From D towards DQG, one inequality at a time: singlet AlN, (8e, 8o)

The bond length is set to 1.67 Å. H is the Coulomb Hamiltonian of 8 electrons in the 8 natural orbitals of a ¹A₁ CASSCF/cc-pVDZ solution, with 6 inner orbitals (4 a₁, 1 b₁, 1 b₂) kept full. This finite model is defined by its integrals in double precision, and its lower bounds say nothing about the continuum.

Orbitals (C2v labels; main atomic weights):
1 (a₁): σ; N 2s 74%, Al 3s 13%
2 (b₁), 3 (b₂): π; N 2p 72%, Al 3p 27%
4 (a₁): σ; Al 3s 47%, N 2p 35%
5 (a₁): mixed σ; N 2p 53%, Al 3s 25%
6 (b₁), 7 (b₂): π*; Al 3p 66%, N 2p 27%
8 (a₁): σ*; Al 3p 52%, N 2s 13%, non-valence 13%

The determinant Φ with occupations |22220000⟩ lies at −296.1265 hartree. E is H's lowest singlet eigenvalue, in millihartree (mEh) from there, and −E will be called the correlation energy. Starting from the D lower bound, how much does each short violated inequality of type Q or G buy?

Energy bounds are rounded outwards (lower ones down, upper ones up). The gaps and percentages that follow come from the printed numbers.

⟨H⟩ is linear in the one- and two-electron density matrices (the moments), so its minimum under conditions that every state obeys is a lower bound, here certified in interval arithmetic. The minimizing moments are called the optimum. With annihilators a, occupations n = a†a and their total N, ⟨B†B⟩ ≥ 0 for any linear combination B of monomials aa (D), a†a† (Q) or a†a (G). The moments are spin-invariant, and obey the sum rules ⟨X(N − 8)⟩ = ⟨XS_z⟩ = 0 for X = 1 or a†a.

Full CI (492 ¹A₁ functions) gives a state Ψ with the leading weights |22220000⟩ 0.792, |22202000⟩ 0.082, |22111010⟩ 0.023, |21211100⟩ 0.023, |21120110⟩ 0.014, |22020020⟩ 0.013 and occupations 1.981, 1.908, 1.908, 1.747, 0.255, 0.092, 0.092, 0.017. Ψ proves E ≤ −207.0 and is numerically exact, so a lower bound's gap to that is its own slack. D gives E ≥ −3998.6, a gap of 1832% of the correlation energy, and DQG gives E ≥ −239.5 (16%, in 0.2 s). Each step below finds a few monomials that expose a violation in the last optimum, imposes the condition on all their combinations (a small block of its matrix), and minimizes again. Progress is given as a share of the way from D to DQG. Moments are uncertified, and those of the D optimum include the occupations 3.474, 0.043, 0.043, 2.828, 1.211, 0.043, 0.043, 0.314.

Step 1. The optimum violates G on orbitals 1, 4 [σ]. For B = a†₁↑a₄↓, B†B = (1−n₁↑)n₄↓ = n₄↓ − n₁↑n₄↓ has the mean 0.007 in Ψ, but −2.576 in that optimum. Then E ≥ −3515.3, up by 483.3, and 13% of the way.

Step 2. The optimum violates G on orbitals 1, 4 [σ]. Take B₁ = a†₁↑a₄↓ and B₂ = a†₄↑a₁↓.
rounded mean of | Ψ | after step 1
B₁†B₁ = (1−n₁↑)n₄↓ = n₄↓ − n₁↑n₄↓ | 0.007 | 0.000
B₂†B₂ = n₁↓(1−n₄↑) = n₁↓ − n₁↓n₄↑ | 0.124 | −0.272
B₁†B₂ = a†₄↓a₁↑a†₄↑a₁↓ = −a†₄↑a†₄↓a₁↓a₁↑ | −0.009 | 2.977
The last column's −0.272 for B₂ is already impossible, and the cross term makes it worse. For B = B₁ − B₂, ⟨B†B⟩ = 0.000 − 0.272 − 2×2.977 = −6.226, against 0.149 in Ψ. Then E ≥ −3342.9, up by 172.4, and 17% of the way.

Step 3. The optimum violates G on orbital 1 [σ]. For B = a†₁↑a₁↓, B†B = (1−n₁↑)n₁↓ = n₁↓ − n₁↑n₁↓ has the mean 0.006 in Ψ, but −1.571 in that optimum. Then E ≥ −3273.0, up by 69.9, and 19% of the way.

Step 4. The optimum violates G on orbitals 1, 4 [σ] and 5 [mixed σ]. Take B₁ = a†₄↓a₅↓ and B₂ = a†₁↑a₄↑.
rounded mean of | Ψ | after step 3
B₁†B₁ = (1−n₄↓)n₅↓ = n₅↓ − n₄↓n₅↓ | 0.114 | −0.291
B₂†B₂ = (1−n₁↑)n₄↑ = n₄↑ − n₁↑n₄↑ | 0.008 | −0.543
B₁†B₂ = a†₅↓a₄↓a†₁↑a₄↑ = a†₁↑a†₅↓a₄↓a₄↑ | 0.002 | 1.529
The last column's −0.543 for B₂ is already impossible, and the cross term makes it worse. For B = B₁ − B₂, ⟨B†B⟩ = −0.291 − 0.543 − 2×1.529 = −3.892, against 0.118 in Ψ. Then E ≥ −3218.4, up by 54.6, and 21% of the way.

Step 5. The optimum violates G on orbitals 1 [σ] and 5 [mixed σ]. For B = a†₁↑a₅↓, B†B = (1−n₁↑)n₅↓ = n₅↓ − n₁↑n₅↓ has the mean 0.004 in Ψ, but −1.295 in that optimum. Then E ≥ −3077.1, up by 141.3, and 25% of the way.

Step 6. The optimum violates G on orbitals 1 [σ] and 3 [π]. For B = a†₁↑a₃↑, B†B = (1−n₁↑)n₃↑ = n₃↑ − n₁↑n₃↑ has the mean 0.009 in Ψ, but −0.849 in that optimum. Then E ≥ −3053.5, up by 23.6, and 25% of the way.

Step 7. The optimum violates G on orbitals 1 [σ] and 2 [π]. For B = a†₁↑a₂↑, B†B = (1−n₁↑)n₂↑ = n₂↑ − n₁↑n₂↑ has the mean 0.009 in Ψ, but −1.522 in that optimum. Then E ≥ −2894.7, up by 158.8, and 29% of the way.

Step 8. The optimum violates Q on orbital 4 [σ]. For B = a†₄↑a†₄↓, B†B = (1−n₄↑)(1−n₄↓) = 1 − n₄↑ − n₄↓ + n₄↑n₄↓ has the mean 0.099 in Ψ, but −0.586 in that optimum. Then E ≥ −2880.4, up by 14.3, and 30% of the way.

Step 9. The optimum violates G on orbitals 4 [σ] and 5 [mixed σ]. Take B₁ = a†₅↓a₄↓ and B₂ = a†₄↑a₅↑.
rounded mean of | Ψ | after step 8
B₁†B₁ = n₄↓(1−n₅↓) = n₄↓ − n₄↓n₅↓ | 0.860 | 0.140
B₂†B₂ = (1−n₄↑)n₅↑ = n₅↑ − n₄↑n₅↑ | 0.114 | 0.000
B₁†B₂ = a†₄↓a₅↓a†₄↑a₅↑ = a†₄↑a†₄↓a₅↓a₅↑ | −0.280 | −1.124
In the last column B₂ has a mean square of about zero, which by Cauchy–Schwarz leaves no room for such a cross term. For B = B₁ + B₂, ⟨B†B⟩ = 0.140 + 0.000 − 2×1.124 = −2.108, against 0.414 in Ψ. Then E ≥ −2826.7, up by 53.7, and 31% of the way.

Step 10. The optimum violates Q on orbitals 4 [σ] and 5 [mixed σ]. For B = a†₄↑a†₅↓, B†B = (1−n₄↑)(1−n₅↓) = 1 − n₄↑ − n₅↓ + n₄↑n₅↓ has the mean 0.021 in Ψ, but −0.504 in that optimum. Then E ≥ −2738.6, up by 88.1, and 34% of the way.

Some later steps, taken in the same way:
step | type | the block's lowest eigenvalue | E ≥ | of the way | gap over −E
15 | G | −0.61 | −2549.7 | 39% | 1132%
20 | G | −0.49 | −2406.1 | 42% | 1062%
30 | Q | −0.39 | −2271.4 | 46% | 997%
40 | G | −0.22 | −2116.6 | 50% | 923%

At step 10, withdrawing the block of step 1, 2, 3, 4, 5, 6, 7, 8, 9 or 10 would cost under 0.1, 5.9, 8.8, 192.7, 105.3, 294.4, 294.4, 54.6, 29.0 or 88.1 mEh. After step 40, the whole matrices still have an eigenvalue of −0.59 in Q and −3.1 in G.